The head of the 2 ← 0 band of ¹³⁰Te⁷⁸Se

For the ³Σ⁻ state of ¹³⁰Te⁷⁸Se, with electron spin ignored, let ρ = r/(2.379 Å) > 0 be the scaled bond length and z = 1 − 1/ρ. At rotational quantum number J, in cm⁻¹,

H_J = 0.06116(−d²/dρ² + J(J + 1)/ρ²) + V, V = 409600z² − 528000z³ − 406000z⁴ − 684000z⁵ + 29000000z⁶.

The constant B = 0.06116 belongs to the reduced mass 48.705 u. V was fitted to B3LYP/def2-TZVPP energies from 2.17 to 2.68 Å (rms error 1 cm⁻¹ about its unrounded minimum) and made to keep a single well outside that range; the rounded numbers define H_J.

Its eigenvalues are E(v, J), v = 0, 1, …. The R branch has lines R(J) = E(2, J + 1) − E(0, J). Find a J at which they stop rising and turn back, and prove it. All claims are about this model, not about experiment.

Bounds, including derived ones, are rounded outwards (lower ones down, upper ones up). Widths come from the rounded bounds, not all of which are printed.

An uncertified grid solution has rotational constants B₀ = 0.0610787 and B₂ = 0.0607522. With m = J + 1 the lines are then near 628.95 + 0.1218309m − 0.0003265m², highest at J ≈ 185.6. The centrifugal term −4Dm³, with D = 0.06116²/409600 = 9.13×10⁻⁹, moves this to 180.1, and the grid's own lines peak at J = 179. A proof needs opposite signs for

R(179) − R(178) = E(2, 180) − E(2, 179) − E(0, 179) + E(0, 178),
R(180) − R(179) = E(2, 181) − E(2, 180) − E(0, 180) + E(0, 179).

Upper bounds alone decide neither. Sharp lower bounds up to v = 2 need a rough one on v = 3. Sturm's theorem gives V ≥ 327000z² on z < 1. This Kratzer potential has the exact levels 327000·(1 − g/n²), with g = 327000/0.06116 = 5346631.79 and n = v + ½ + √(g + (J + ½)²). Hence E(3, 178) ≥ 2916 (n = 2322.658045), E(3, 179) ≥ 2937.6 (n = 2322.735226), E(3, 180) ≥ 2959.2 (n = 2322.812837) and E(3, 181) ≥ 2981 (n = 2322.890876).

At J = 180, the 3 functions ρ^(2558.4 + k) exp(−2540ρ), k = 0, 1, 2, have Ritz values θ = 2138.330, 2448.199, 2756.717, rounded up. The residuals (H − θᵢ)φᵢ of the Ritz vectors have the Gram matrix

G ≈ [12.65, −3.073, 1.677; −3.073, 50.26, −10.10; 1.677, −10.10, 124.1].

The distances to 2959.2 are d = 820.9, 511.0, 202.5. Lehmann's lower bounds are the eigenvalues of the matrix form of Temple's formula,

θᵢδᵢⱼ − Gᵢⱼ/√(dᵢdⱼ) ≈ [2138.315, 0.005, −0.004; 0.005, 2448.100, 0.031; −0.004, 0.031, 2756.104],

namely E(0, 180) ≥ 2138.314, E(1, 180) ≥ 2448.099 and E(2, 180) ≥ 2756.103.

The table's first two rows take their upper bounds from ρ^2558.4 to ρ^2560.4, times exp(−2540ρ), and each later row adds one power at either end. Widths of enclosures are relative to 2B = 0.12232, the spacing of lines near the band's origin. Bounds that are not printed are kept to 7 decimals. Lehmann's times leave out optimizing the Kratzer potential and the exponents.

lower bounds | width of E(0, 180) | width of E(2, 180) | R(179) − R(178) | R(180) − R(179) | time
Kratzer | 14500% | 62600% | [−95, 95] | [−95, 95] | 300 ms
Lehmann, 3 functions | 13% | 502% | [−0.7, 0.7] | [−0.7, 0.7] | 30 ms
Lehmann, 5 functions | 0.0033% | 494% | [−0.7, 0.7] | [−0.7, 0.7] | 30 ms
Lehmann, 7 functions | 0.00016% | 0.33% | [−0.00038, 0.00044] | [−0.00109, −0.00027] | 30 ms
Lehmann, 9 functions | 8.2×10⁻⁵% | 0.0046% | [0.000023, 0.000035] | [−0.000688, −0.000675] | 40 ms
Lehmann, 11 functions | 8.2×10⁻⁵% | 0.00016% | [0.0000291, 0.0000297] | [−0.0006815, −0.0006809] | 40 ms
Lehmann, 13 functions | 8.2×10⁻⁵% | 8.2×10⁻⁵% | [0.0000292, 0.0000296] | [−0.0006814, −0.0006810] | 50 ms

Both signs are first decided with 9 functions. The last row gives

J | E(0, J) | E(2, J + 1) | R(J)
178 | [2094.8860198, 2094.8860199] | [2734.9266541, 2734.9266542] | [640.0406342, 640.0406344]
179 | [2116.5419440, 2116.5419441] | [2756.5826077, 2756.5826078] | [640.0406636, 640.0406638]
180 | [2138.3164766, 2138.3164767] | [2778.3564591, 2778.3564592] | [640.0399824, 640.0399826]

So the R branch of ¹³⁰Te⁷⁸Se turns back at J = 179, about 11.1 cm⁻¹ above the band's origin. The rigid estimate 185.6 is 7 lines too late, and the corrected one, 180.1, is 1 line too late.

Gaps and ratios use the printed bounds unless stated. Intermediate decimals and uncertified values are each rounded from full precision.